Sturmian bounds for BeLiHeH⁹⁺ as an evenly spaced chain

Nuclei 1–4, of charges 4, 3, 2, 1, are fixed on the z axis at 0, 0.5, 1 and 1.5. An electron in ℝ³, at distances r₁, …, r₄ from them, has H = −½Δ − 4/r₁ − 3/r₂ − 2/r₃ − 1/r₄ in atomic units. We enclose its ground energy E.

Bounds are rounded outwards (lower ones down, upper ones up), and the ratios Mv/v up for E's lower bound and down for its upper one. Gaps and percentages of −E come from the printed bounds.

The point group is C∞v, and no two sites are equivalent. The table gives the distances Rᵢⱼ, the potential of the other charges Zⱼ, and ⟨H⟩ (rounded up) in each nucleus's own 1s orbital. Distances, overlaps and matrices are shown rounded, but used unrounded.
site | to 1 | to 2 | to 3 | to 4 | Σ Zⱼ/Rᵢⱼ | 1s energy
1 | 0 | 0.5 | 1 | 1.5 | 8.67 | −16.3
2 | 0.5 | 0 | 0.5 | 1 | 13.0 | −15.9
3 | 1 | 0.5 | 0 | 0.5 | 12.0 | −11.6
4 | 1.5 | 1 | 0.5 | 0 | 9.67 | −6.81
Site 1 gives E ≤ −16.3, and merging all 10 units of charge gives E ≥ −50.

In the inner product of −½Δ + k²/2, k/rᵢ = Σₙ Pᵢₙ/n, where Pᵢₙ projects on the n² Sturmians of shell n about site i (hydrogen orbitals, all with exponent k). So H ≥ −k²/2 exactly when K = Σ ZᵢPᵢₙ/n is at most k (Birman–Schwinger). Past shell N, replacing 1/n by 1/(N+1) raises K and gives a lower bound on E, while replacing it by 0 gives an upper bound. As Σₙ Pᵢₙ = 1, either leaves a finite matrix.

For N = 1, K ≤ 5 + ½Σ ZᵢPᵢ₁, and that sum's nonzero eigenvalues are those of Mᵢⱼ = S(Rᵢⱼ)Zⱼ, with the overlap S(R) = (1+kR)e^(−kR). For a positive v, the top one lies between the least and greatest (Mv)ᵢ/vᵢ (Collatz–Wielandt). At k = 7.2, S(0.5) = 0.126, S(1) = 0.0061 and the rest are under 0.0005. Here are M and a v:
M | 1 | 2 | 3 | 4 | v | Mv/v
1 | 4 | 0.377 | 0.012 | <0.001 | 1 | 4.390
2 | 0.503 | 3 | 0.251 | 0.006 | 1 | 3.761
3 | 0.024 | 0.377 | 2 | 0.126 | 1 | 2.528
4 | 0.001 | 0.018 | 0.251 | 1 | 1 | 1.271
So K ≤ 5 + 4.390/2 ≤ 7.2, and E ≥ −25.92.
For the upper bound, K ≥ Σ ZᵢPᵢ₁. At k = 4.7, S(0.5) = 0.319, S(1) = 0.052 and S(1.5) = 0.0070. Here are M and a v:
M | 1 | 2 | 3 | 4 | v | Mv/v
1 | 4 | 0.958 | 0.104 | 0.007 | 4 | 4.744
2 | 1.278 | 3 | 0.639 | 0.052 | 3 | 4.916
3 | 0.207 | 0.958 | 2 | 0.319 | 1 | 5.704
4 | 0.028 | 0.156 | 0.639 | 1 | 0 | –
So K reaches 4.744 ≥ 4.7, and E ≤ −11.045.

More shells, with k tuned, give these bounds in interval arithmetic. Only functions invariant under C∞v are needed, as the ground state is positive.
N | functions | tail 10/(N+1) | lower | upper | gap/(−E) | time
1 | 4 | 5 | −25.2 | −11.4 | 76% | 20 ms
2 | 12 | 10/3 | −20.2 | −14.6 | 31% | 10 ms
3 | 24 | 5/2 | −19.0 | −16.4 | 14% | 10 ms
4 | 40 | 2 | −18.5 | −17.2 | 7.2% | 10 ms
6 | 84 | 10/7 | −18.20 | −17.81 | 2.2% | 20 ms
8 | 144 | 10/9 | −18.14 | −17.95 | 1.1% | 30 ms
12 | 312 | 10/13 | −18.091 | −18.030 | 0.34% | 60 ms
16 | 544 | 10/17 | −18.079 | −18.049 | 0.17% | 0.2 s
20 | 840 | 10/21 | −18.074 | −18.057 | 0.094% | 0.5 s
From N = 12 to 20 the gap falls like N^−2.5. The upper bound passes site 1's −16.3 by N = 3. An uncertified Ritz calculation in 244 Gaussians gives −18.068.

A cut only misprices the weight beyond it. Here, uncertified, are the N = 20 trial state's weights ⟨Pᵢₙ⟩ in percent, the Gaussians' ⟨1/rᵢ⟩ = −∂E/∂Zᵢ, and the same derivative of the N = 2 lower bound.
site | n=1 | 2 | 3 | 4 | 5 | 6 | 7 | n>7 | ⟨1/rᵢ⟩ | at N=2
1 | 58.1 | 24.5 | 11.6 | 3.0 | 1.1 | 0.5 | 0.3 | 0.9 | 3.31 | 4.68
2 | 51.1 | 28.2 | 12.8 | 2.4 | 1.9 | 1.0 | 0.5 | 2.1 | 3.10 | 3.12
3 | 5.7 | 18.2 | 30.0 | 21.9 | 9.4 | 4.3 | 2.6 | 7.9 | 1.48 | 1.91
4 | 0.2 | 1.7 | 7.9 | 18.9 | 24.3 | 17.2 | 8.9 | 20.9 | 0.842 | 1.77
So ⟨−½Δ⟩ ≈ −18.07 + 4×3.31 + 3×3.10 + 2×1.48 + 0.842 ≈ 8.3. Cutting only some sites from 20 shells to 2 drops the lower bound from −18.08 to −18.75 for {3} (3.7% of −E), −18.75 for {4} (3.7%), −18.30 for {2} (1.2%) and −18.25 for {1} (0.94%).

Taking one nucleus away, with the others fixed, releases its repulsion less the rise in E:
removed | N | new E | repulsion lost | net energy released
1 | 16 | [−9.8402, −9.8336] | [34.666, 34.667] | [26.425, 26.451]
2 | 16 | [−10.766, −10.720] | 39 | [31.646, 31.709]
3 | 16 | [−15.385, −15.360] | 24 | [21.286, 21.328]
4 | 16 | [−17.245, −17.224] | [9.666, 9.667] | [8.816, 8.855]
Losing nucleus 2 provably releases most among these.